Two-electron density-matrix bounds for SnH₂⁻, (7e, 6o)

The model geometry is C2v, with these bond lengths in Å: each Sn–H 1.82. Angle: H1–Sn–H2 91°. H is the Coulomb Hamiltonian of 7 electrons in the 6 natural orbitals of a ²B₁ CASSCF/def2-TZVP (core potential on Sn) solution, with 9 inner orbitals (4 a₁, 1 a₂, 2 b₁, 2 b₂) kept full. This finite model is defined by its integrals in double precision, and its lower bounds say nothing about the continuum.

Orbitals (C2v labels; main atomic weights):
1 (a₁): on Sn; Sn 5s 83%, Sn 5p 10%
2 (a₁): σ(Sn–H); H 1s 50%, Sn 5p 49%
3 (b₂): σ(Sn–H); H 1s 62%, Sn 5p 37%
4 (b₁): Sn 5pπ
5 (b₂): σ*(Sn–H); Sn 5p 59%, H 1s 38%
6 (a₁): σ*(Sn–H); H 1s 43%, Sn 5p 39%

The determinant Φ with occupations |222100⟩ and unpaired spins up lies at −214.4954 hartree. E is H's lowest doublet eigenvalue, in millihartree (mEh) from there, and −E will be called the correlation energy. How closely does each positivity condition bound E, and what does it forbid?

Energy bounds are rounded outwards (lower ones down, upper ones up). The gaps and percentages that follow come from the printed numbers, and are rounded down where marked ≥.

⟨H⟩ is linear in the one- and two-electron density matrices (the moments), so its minimum under conditions that every state obeys is a lower bound, here certified in interval arithmetic. The minimizing moments are called the optimum. With annihilators a, occupations n = a†a and their total N, ⟨B†B⟩ ≥ 0 for any linear combination B of monomials aa (D), a†a† (Q) or a†a (G). For aaa (T1) or a†aa (T2), the three-electron terms cancel in ⟨B†B + BB†⟩ ≥ 0. With S_z = S = 1/2, the sum rules are ⟨X(N↑ − 4)⟩ = ⟨X(N↓ − 3)⟩ = ⟨XS₊⟩ = 0 for X = 1 or a†a. They fix 6 ↑↑, 12 ↑↓ and 3 ↓↓ electron pairs, and 1, 6 and 3 hole pairs. The 314 distinct moments fill blocks of these sizes.
operators | A₁ | A₂ | B₁ | B₂
D, Q, ΔS_z = 0 | 14 | 4 | 6 | 12
D, Q, ΔS_z = ±1 | 4 | 2 | 3 | 6
G, ΔS_z = 0 | 28 | 8 | 12 | 24
G, ΔS_z = ±1 | 14 | 4 | 6 | 12
T1, ΔS_z = ±1/2 | 27 | 18 | 17 | 28
T1, ΔS_z = ±3/2 | 4 | 6 | 4 | 6
T2, ΔS_z = ±1/2 | 99 | 54 | 57 | 96
T2, ΔS_z = ±3/2 | 27 | 18 | 17 | 28

H couples Φ by V = 115 mEh to a function with occupations |211111⟩ that lies Δ = 1173 above it, so those two alone reach about Δ/2 − √(V² + Δ²/4) = −11. Full CI (49 ²B₁ functions) gives a state Ψ with the leading weights |222100⟩ 0.963, |211111⟩ 0.015, |220120⟩ 0.0060, |220102⟩ 0.0047, |202102⟩ 0.0040, |202120⟩ 0.0029 and occupations 1.997, 1.969, 1.961, 1.000, 0.037, 0.035. Ψ proves E ≤ −34.9206 and is numerically exact, so a lower bound's gap to that is its own slack. Among cheaper upper bounds, CISD (27 functions) gives −34.26 and CISDT (44 functions) gives −34.37, with excitations counted by orbital occupations.

In the ladder, Pauli caps each spin orbital at one electron. An eigenvalue is the least value of a condition's mean square over B with coefficients of norm 1, and the last column has those below −10⁻⁵ of the next two conditions, at each optimum.
conditions | E ≥ | gap | gap over −E | seconds | eigenvalues
D | −2020 | 1985.0794 | 5685% | 0.04 | Q −2.5, G −8.8
D+Pauli | −1207 | 1172.0794 | 3356% | 0.04 | Q −0.99, G −4.2
DQ | −51.65 | 16.7294 | 48% | 0.05 | G −0.11, T1 −0.049
DG | −40.11 | 5.1894 | 15% | 0.07 | Q −0.025, T1 −0.025
DQG | −36.237 | 1.3164 | 3.8% | 0.08 | T1 −0.0025, T2 −0.0038
DQG+T1 | −35.272 | 0.3514 | 1.0% | 0.2 | T2 −0.0010
DQG+T2 | −34.9241 | 0.0035 | 0.010% | 0.8 | –
DQG+T1+T2 | −34.9234 | 0.0028 | 0.0080% | 0.9 | –

D alone lets orbital 3 [σ(Sn–H)] hold 3.45 electrons, and Pauli closes 41% of the D gap.

The D+Pauli optimum violates Q, for example on orbitals 3 [σ(Sn–H)] and 5 [σ*(Sn–H)]. For B = a†₃↓a†₅↑, B†B = (1−n₃↓)(1−n₅↑) = 1 − n₃↓ − n₅↑ + n₃↓n₅↑ has the mean 0.008 in Ψ, but −0.869 in that optimum. In all, Q closes 99% of the D+Pauli gap. Imposing this inequality alone gains next to nothing. All of Q on these 2 orbitals gives E ≥ −1188, or 1.6% of the gain from Q.

The DQ optimum violates G, for example on orbitals 5, 6 [σ*(Sn–H)]. Take B₁ = a†₅↓a₆↑ and B₂ = a†₆↓a₅↑.
rounded mean of | Ψ | DQ
B₁†B₁ = (1−n₅↓)n₆↑ = n₆↑ − n₅↓n₆↑ | 0.010 | 0.001
B₂†B₂ = n₅↑(1−n₆↓) = n₅↑ − n₅↑n₆↓ | 0.011 | 0.000
B₁†B₂ = a†₆↑a₅↓a†₆↓a₅↑ = −a†₆↑a†₆↓a₅↓a₅↑ | −0.009 | −0.018
In the last column B₂ has a mean square of about zero, which by Cauchy–Schwarz leaves no room for such a cross term. For B = B₁ + B₂, ⟨B†B⟩ = 0.001 + 0.000 − 2×0.018 = −0.035, against 0.003 in Ψ. In all, G closes 92% of the DQ gap. Imposing this 2×2 block alone gives E ≥ −50.03, or 11% of the gain from G. All of G on these 2 orbitals gives E ≥ −45.05, or 43% of that gain.

The DG optimum violates Q, for example on orbitals 1 [on Sn], 3 [σ(Sn–H)] and 5 [σ*(Sn–H)]. Take B₁ = a†₅↑a†₅↓, B₂ = a†₃↑a†₃↓ and B₃ = a†₁↑a†₁↓.
rounded mean of | Ψ | DG
B₁†B₁ = (1−n₅↑)(1−n₅↓) = 1 − n₅↑ − n₅↓ + n₅↑n₅↓ | 0.973 | 0.972
B₂†B₂ = (1−n₃↑)(1−n₃↓) = 1 − n₃↑ − n₃↓ + n₃↑n₃↓ | 0.011 | 0.007
B₃†B₃ = (1−n₁↑)(1−n₁↓) = 1 − n₁↑ − n₁↓ + n₁↑n₁↓ | 0.001 | 0.004
B₁†B₂ = a₅↓a₅↑a†₃↑a†₃↓ = a†₃↑a†₃↓a₅↓a₅↑ | −0.077 | −0.089
B₁†B₃ = a₅↓a₅↑a†₁↑a†₁↓ = a†₁↑a†₁↓a₅↓a₅↑ | −0.028 | −0.084
B₂†B₃ = a₃↓a₃↑a†₁↑a†₁↓ = a†₁↑a†₁↓a₃↓a₃↑ | 0.003 | −0.002
For B = B₁ + 4B₂ + 4B₃, the last column gives ⟨B†B⟩ = 0.972 + 16×0.007 + 16×0.004 − 8×0.089 − 8×0.084 − 32×0.002 = −0.300, against 0.421 in Ψ. In all, Q closes 75% of the DG gap. Imposing this 3×3 block alone gives E ≥ −39.01, or 28% of the gain from Q. All of Q on these 3 orbitals gives E ≥ −38.68, or 37% of that gain.

The DQG optimum violates T1, for example on orbitals 2, 3 [σ(Sn–H)] and 6 [σ*(Sn–H)]. Take B₁ = a₆↓a₃↓a₃↑ and B₂ = a₆↓a₂↓a₂↑ (braces are anticommutators).
rounded mean of | Ψ | DQG
{B₁†, B₁} = n₃↑n₃↓n₆↓ + (1−n₃↑)(1−n₃↓)(1−n₆↓) = 1 − n₃↑ − n₃↓ − n₆↓ + n₃↑n₃↓ + n₃↑n₆↓ + n₃↓n₆↓ | 0.0104 | 0.0105
{B₂†, B₂} = n₂↑n₂↓n₆↓ + (1−n₂↑)(1−n₂↓)(1−n₆↓) | 0.0078 | 0.0052
{B₁†, B₂} = [n₆↓ + (1−n₆↓)]a†₃↑a†₃↓a₂↓a₂↑ = a†₃↑a†₃↓a₂↓a₂↑ | 0.0085 | 0.0086
In the last column the cross term's size exceeds the Cauchy–Schwarz limit √(0.0105×0.0052) = 0.0074. For B = B₁ − B₂, ⟨B†B + BB†⟩ = 0.0105 + 0.0052 − 2×0.0086 = −0.0015, against 0.0012 in Ψ. In all, T1 closes 73% of the DQG gap. Imposing this 2×2 block alone gives E ≥ −36.225, or 1.2% of the gain from T1. All of T1 on these 3 orbitals gives E ≥ −36.205, or 3.3% of that gain.

The DQG optimum violates T2, for example on orbitals 3 [σ(Sn–H)] and 4 [Sn 5pπ]. For B = a†₃↑a₄↓a₄↑, {B†, B} = (1−n₃↑)n₄↑n₄↓ + n₃↑(1−n₄↑)(1−n₄↓) = n₃↑ − n₃↑n₄↑ − n₃↑n₄↓ + n₄↑n₄↓ has the rounded mean 0.0000 in Ψ, but −0.0011 in that optimum. In all, T2 closes 99.7% of the DQG gap. Imposing this inequality alone gives E ≥ −36.233, or 0.3% of the gain from T2. All of T2 on these 2 orbitals gives E ≥ −36.232, or 0.4% of that gain.

The DQG+T1 optimum violates T2, for example on orbitals 1 [on Sn], 2 [σ(Sn–H)] and 4 [Sn 5pπ]. Take B₁ = a†₁↓a₄↓a₄↑ and B₂ = a†₂↓a₄↓a₄↑.
rounded mean of | Ψ | DQG+T1
{B₁†, B₁} = (1−n₁↓)n₄↑n₄↓ + n₁↓(1−n₄↑)(1−n₄↓) = n₁↓ − n₁↓n₄↑ − n₁↓n₄↓ + n₄↑n₄↓ | 0.00000 | 0.00040
{B₂†, B₂} = (1−n₂↓)n₄↑n₄↓ + n₂↓(1−n₄↑)(1−n₄↓) | 0.00000 | −0.00002
{B₁†, B₂} = −[n₄↑n₄↓ − (1−n₄↑)(1−n₄↓)]a†₂↓a₁↓ = (1 − n₄↑ − n₄↓)a†₂↓a₁↓ | 0.00000 | −0.00033
The last column's −0.00002 for B₂ is already impossible, and the cross term makes it worse. For B = B₁ + B₂, ⟨B†B + BB†⟩ = 0.00040 − 0.00002 − 2×0.00033 = −0.00028, against 0.00000 in Ψ. In all, T2 closes 99.2% of the DQG+T1 gap. Imposing this 2×2 block alone gives E ≥ −35.270, or 0.6% of the gain from T2. All of T2 on these 3 orbitals gives E ≥ −35.268, or 1.1% of that gain.

The optima's moments, here and above, are uncertified. In this selection, n with no arrow counts both spins, and S is an orbital's spin.
rounded mean of | Ψ | DQG+T1+T2 | DQG+T1 | DQG | DQ
n₁ | 1.997 | 1.997 | 1.996 | 1.995 | 1.980
n₂ | 1.969 | 1.969 | 1.968 | 1.967 | 1.960
n₃ | 1.961 | 1.961 | 1.961 | 1.961 | 1.956
n₄ | 1.000 | 1.000 | 1.001 | 1.002 | 1.019
n₅ | 0.037 | 0.037 | 0.038 | 0.040 | 0.043
n₆ | 0.035 | 0.035 | 0.036 | 0.035 | 0.042
a†₅↑a†₅↓a₃↓a₃↑ | −0.077 | −0.077 | −0.078 | −0.087 | −0.098
a†₆↑a†₆↓a₃↓a₃↑ | −0.068 | −0.068 | −0.068 | −0.069 | −0.094
a†₆↑a†₆↓a₂↓a₂↑ | −0.064 | −0.064 | −0.064 | −0.072 | −0.099
S₂·S₃ | −0.011 | −0.011 | −0.010 | −0.009 | −0.011

So −34.9234 ≤ E ≤ −34.9206. CISD provably holds at least 34.26/36.237 ≥ 94.5% of the correlation energy by DQG, and 34.26/34.9234 ≥ 98.1% by DQG+T1+T2.